Two qubits with ZZ coupling, and two modes with transverse coupling

With Pauli matrices X, Y, Z and untruncated oscillators a and b, in units of a's quantum,
H = Z₁Z₂ + a†a + b†b + (0.3X₁ + 0.15X₂)(a + a†) + 0.6X₂(b + b†).
Bound the ground energy E from below, by sums of squares and by constraints on the ground state's moments.

Bounds are rounded outwards (lower ones down, upper ones up). Gaps and percentages come from the printed numbers, unless stated otherwise.

H is real and commutes with X₁X₂ and Y₁Y₂(−1)^(a†a + b†b). A Ritz state with up to 8 quanta gives E ≤ −1.21569949, which is S ≈ 0.216 below the uncoupled level at −1.000. Dropping the squares A†A with A = 0.3X₁ + 0.15X₂ + a and A†A with A = 0.6X₂ + b leaves −0.4725 − 0.09X₁X₂ + Z₁Z₂, so E ≥ −1.5625, a gap of 1.6 S.

Any other squares A†A may be dropped too, if what remains acts on the qubits alone. Letting A combine a, a†, b, b† and qubit operators of the same symmetry gives −1.2530, closing 89% of that gap. Further terms in A, the best pair first, with the runners-up in brackets:
Y₁Y₂b and Y₁Y₂b†: −1.2254, 97% closed (in their place, the pair with Y₁Y₂a would reach about −1.2286 and that with Z₁Z₂b −1.2394).
Y₁Y₂a and Y₁Y₂a†: −1.2209, 99% closed (in their place, the pair with Z₁Z₂a would reach about −1.2224 and that with X₁X₂b −1.2232).
X₁X₂b and X₁X₂b†: −1.2188, 99% closed (in their place, the pair with Z₁Z₂b would reach about −1.2188 and that with X₁X₂a −1.2208).

Pruned and rounded, such a certificate is H = R + Σ Qᵢⱼvᵢ†vⱼ, with Q positive semidefinite and given by its lower triangle:
v = (X₁, X₂, iY₁Z₂, a, a†, b, Y₁Y₂b, Y₁Y₂b†),
Q = [0.431; 0.028, 0.029; −0.475, −0.025, 0.596; 0.176, 0.15, −0.125, 0.956; 0.124, 0, −0.125, 0, 0.044; 0, 0.007, −0.003, 0, 0, 0.015; 0.167, −0.002, −0.424, −0.057, −0.003, 0, 0.908; 0.167, 0.001, −0.169, 0.003, 0.057, 0, 0, 0.077].
Expanding reproduces H's terms with oscillators, here up to adjoints:
X₁a: 0.176 + 0.124 = 0.3
X₂a: 0.15
X₂b: 0.007 + 0.424 + 0.169 = 0.6
a†a: 0.956 + 0.044 = 1
b†b: 0.015 + 0.908 + 0.077 = 1
iY₁Z₂a: 0.125 − 0.125 = 0
iY₁Z₂b: −0.002 − 0.001 + 0.003 = 0
iZ₁Y₂b: 0.167 − 0.167 = 0
Y₁Y₂ab: 0.003 − 0.003 = 0
Y₁Y₂b†a: −0.057 + 0.057 = 0
What remains is R = −1.177 − 0.056X₁X₂ + 0.05(Y₁Y₂ + Z₁Z₂), whose lowest eigenvalue gives E ≥ −1.233. This short version closes 95% of the first gap.

Allowing every A that is linear in the oscillators is the same as minimizing ⟨H⟩ over moments of degree 2 with all ⟨A†A⟩ ≥ 0, and gives −1.2188. An eigenstate also has ⟨[H, O]⟩ = 0, which that optimum violates. Of the most violated cases, these four gain most, with shares from unrounded bounds:
[H, X₂b] = −0.6 − X₂b + 2iZ₁Y₂b has the mean 0.014. Imposed alone, it closes 2.9% of what is left.
[H, X₁b] = −0.6X₁X₂ − X₁b + 2iY₁Z₂b has the mean 0.014. Imposed alone, it closes 2.9% of what is left.
[H, X₁a] = −0.3 − 0.15X₁X₂ − X₁a + 2iY₁Z₂a has the mean 0.010. Imposed alone, it closes 1.5% of what is left.
[H, X₂a] = −0.15 − 0.3X₁X₂ − X₂a + 2iZ₁Y₂a has the mean 0.010. Imposed alone, it closes 1.5% of what is left.
A ground state has ⟨O†[H, O]⟩ ≥ 0 as well, since O cannot lower its energy. The cases that limit the fourth moments are
O = a²: ⟨0.6X₁a†²a + 0.3X₂a†²a + 2a†²a²⟩ ≤ 0.
O = ab: ⟨0.6X₂a†b†a + 0.3X₁a†b†b + 0.15X₂a†b†b + 2a†b†ab⟩ ≤ 0.
O = b²: ⟨1.2X₂b†²b + 2b†²b²⟩ ≤ 0.

In the table O runs over the products whose commutator fits the degree, and ⟨Oᵢ†[H, Oⱼ]⟩ is a positive matrix.
constraints | moments | lower bound | gap/S | time
degree 2: squares | 35 | −1.2188 | 0.014 | 20 ms
and [H, O] | 35 | −1.2173 | 0.0074 | 20 ms
and O†[H, O] | 35 | −1.2173 | 0.0074 | 60 ms
degree 4: squares alone | 151 | −1.2188 | 0.014 | 0.2 s
and O†[H, O] for O = a², ab, b² | 151 | −1.215733 | 1.6e-4 | 0.1 s
and [H, O] | 151 | −1.215719 | 9.0e-5 | 0.2 s
and O†[H, O] | 151 | −1.21569964* | 6.9e-7 | 0.4 s
*Proved, but the solver was too inaccurate to tell whether these constraints give more.
Squares of degree 4 alone gain nothing, as their quartic terms cannot cancel. The solver's residuals are bounded with the ground state's ‖aᵏψ‖ ≤ 0.45ᵏ and ‖bᵏψ‖ ≤ 0.6ᵏ, which follow from taking those powers for O. Maximizing ⟨H⟩ under the last row's constraints gives E ≤ −1.2156994 with no trial state.

With ⟨H⟩ held below the Ritz bound, the sixth row encloses these moments of the equal mixture of ground states:
moment | first row's optimum (uncertified) | proved
⟨Z₁Z₂⟩ | −0.842 | [−0.8475, −0.8473]
⟨X₁a⟩ | −0.208 | [−0.1995, −0.1993]
⟨X₂a⟩ | −0.208 | [−0.1995, −0.1993]
⟨X₂b⟩ | −0.277 | [−0.2660, −0.2658]
⟨a²⟩ | 0.094 | [0.0897, 0.0898]
⟨a†a⟩ | 0.051 | [0.0468, 0.0470]
⟨b†b⟩ | 0.091 | [0.0833, 0.0835]